Rydberg blockade on a 29-site patch of the maple-leaf lattice, at detuning Δ = 2

29 atoms sit on a triangular grid of spacing 1 (dots are empty):
 .   .   1   2   .   3   .
   4   5   6   7   8   .
 9  10  11   .  12  13  14
   .  15  16  17  18  19
20  21  22  23  24   .   .
  25  26   .  27   .   .
 .  28  29   .   .   .   .
A radius of 1.9 blockades 102 pairs. No such pair may be doubly excited. In units of half the Rabi frequency, H = −Σ σˣᵢ − Δk on the allowed configurations, where k counts excited atoms and Δ = 2. Bound the lowest energy E₀.

Bounds, including those on Hψ/ψ, ⟨k⟩ and the cliques' levels, are rounded outwards (lower ones down, upper ones up) unless marked ≈. Widths come from the printed bounds.

Keeping the blockade only inside the cliques {1,2,6,7}, {3}, {4,5,10,11}, {8,12}, {9,20}, {13,14,18,19}, {15,16,21,22}, {17,23,24,27}, {25,26,28,29} enlarges the space, which can only lower the energy. Each clique is then a superatom whose drive grows as √size, with lowest level −(2 + √(4 + 4×4))/2 > −3.237, −(2 + √(4 + 4×2))/2 > −2.733 and −(2 + √(4 + 4×1))/2 > −2.415, so E₀ ≥ −6×3.237 − 2×2.733 − 2.415 = −27.303.

Off-diagonal elements are ≤ 0, so E₀ ≥ min Hψ/ψ for any ψ > 0 (Barta). The N(k) configurations with k excitations leave at most F(k) atoms free to be excited. Take ψ = 0.95ᵏ. Then Hψ/ψ (last column) is lowest for an excited set that leaves the most free:
k | N | such a set | its free atoms | F | −k/0.95 − 2k − 0.95F ≥
0 | 1 | {} | {1…29} | 29 | −27.55
1 | 29 | {3} | {1,2,4,5,6,9,10,11,12,14…29} | 25 | −26.81
2 | 304 | {3,14} | {1,2,4,5,6,9,10,11,12,15,16,17,20…29} | 22 | −27.01
3 | 1462 | {2,3,14} | {4,9,10,11,12,15,16,17,20…29} | 18 | −26.26
4 | 3410 | {2,3,4,14} | {12,15,16,17,20…29} | 14 | −25.52
5 | 3849 | {2,3,4,12,14} | {15,20,21,22,23,25…29} | 10 | −24.77
6 | 2048 | {2,3,4,14,20,28} | {12,16,17,22,23,24,27} | 7 | −24.97
7 | 482 | {2,3,9,11,12,14,23} | {21,25,28,29} | 4 | −25.17
8 | 43 | {2,3,9,11,12,14,21,23} | {29} | 1 | −25.38
9 | 1 | {2,3,9,11,12,14,21,23,29} | {} | 0 | −27.48
So this ψ gives E₀ ≥ −27.55. From above, ψ = 4.6ᵏ weights the rows by N×21.16ᵏ, mostly k = 6 (5.0%), k = 7 (24.8%), k = 8 (46.8%) and k = 9 (23.0%). The unrounded weights give ⟨k⟩ ≥ 7.868, so E₀ ≤ −(2 + 2/4.6)⟨k⟩ ≤ −19.15.

Now let ψ be any function of k. Barta gives E₀ ≥ −25.16 if every ratio r(k) = ψ(k+1)/ψ(k) has F(k)r(k) ≤ 25.16 − 2k − k/r(k−1). Rounding each down:
  r(0) = 25.16/29 → 0.867
  r(1) = (25.16 − 2 − 1/0.867)/25 → 0.88
  r(2) = (25.16 − 4 − 2/0.88)/22 → 0.858
  r(3) = (25.16 − 6 − 3/0.858)/18 → 0.87
  r(4) = (25.16 − 8 − 4/0.87)/14 → 0.897
  r(5) = (25.16 − 10 − 5/0.897)/10 → 0.958
  r(6) = (25.16 − 12 − 6/0.958)/7 → 0.985
  r(7) = (25.16 − 14 − 7/0.985)/4 → 1.013
  r(8) = (25.16 − 16 − 8/1.013)/1 → 1.262
and finally 25.16 − 18 − 9/1.262 ≈ 0.028 ≥ 0. This is a tridiagonal eigenproblem with squared off-diagonals (k+1)F(k) = 29, 50, 66, 72, 70, 60, 49, 32, 9. Rayleigh's upper bound replaces F(k) by its mean (k+1)N(k+1)/N(k), giving 29, 2²×304/29 ≈ 41.9, 3²×1462/304 ≈ 43.3, 4²×3410/1462 ≈ 37.3, 5²×3849/3410 ≈ 28.2, 6²×2048/3849 ≈ 19.2, 7²×482/2048 ≈ 11.5, 8²×43/482 ≈ 5.71, 9²×1/43 ≈ 1.88.

Barta's and Rayleigh's bounds, each optimized separately, with parameters counted after symmetry and widths relative to the 3.8106 that driving provably gains below −18:
  ψ(k), from the two tridiagonal eigenvalues (9 parameters): [−25.1568, −19.4462], 150%
  a factor per excited atom (29 parameters, 0.4 s): [−24.8845, −21.8016], 81%
  × a function of k (37 parameters, 0.4 s): [−23.3497, −21.8030], 41%
  × a factor per free atom (65 parameters, 3 s): [−22.0634, −21.8096], 6.7%
  eigenvector (all 11,629 configurations): [−21.8107, −21.8106]

With 65 parameters, the ψ found by minimizing ⟨H⟩ has min Hψ/ψ ≈ −29.98, while Barta's best ψ has ⟨H⟩ ≈ −21.46.

Eigenvectors also give E₀ ≥ −19.966 at Δ = 1.75 and −23.7259 at 2.25. By concavity in Δ, the ground state's ⟨k⟩ lies between 4(21.8106 − 19.966) = 7.3784 and 4(23.7259 − 21.8106) = 7.6612.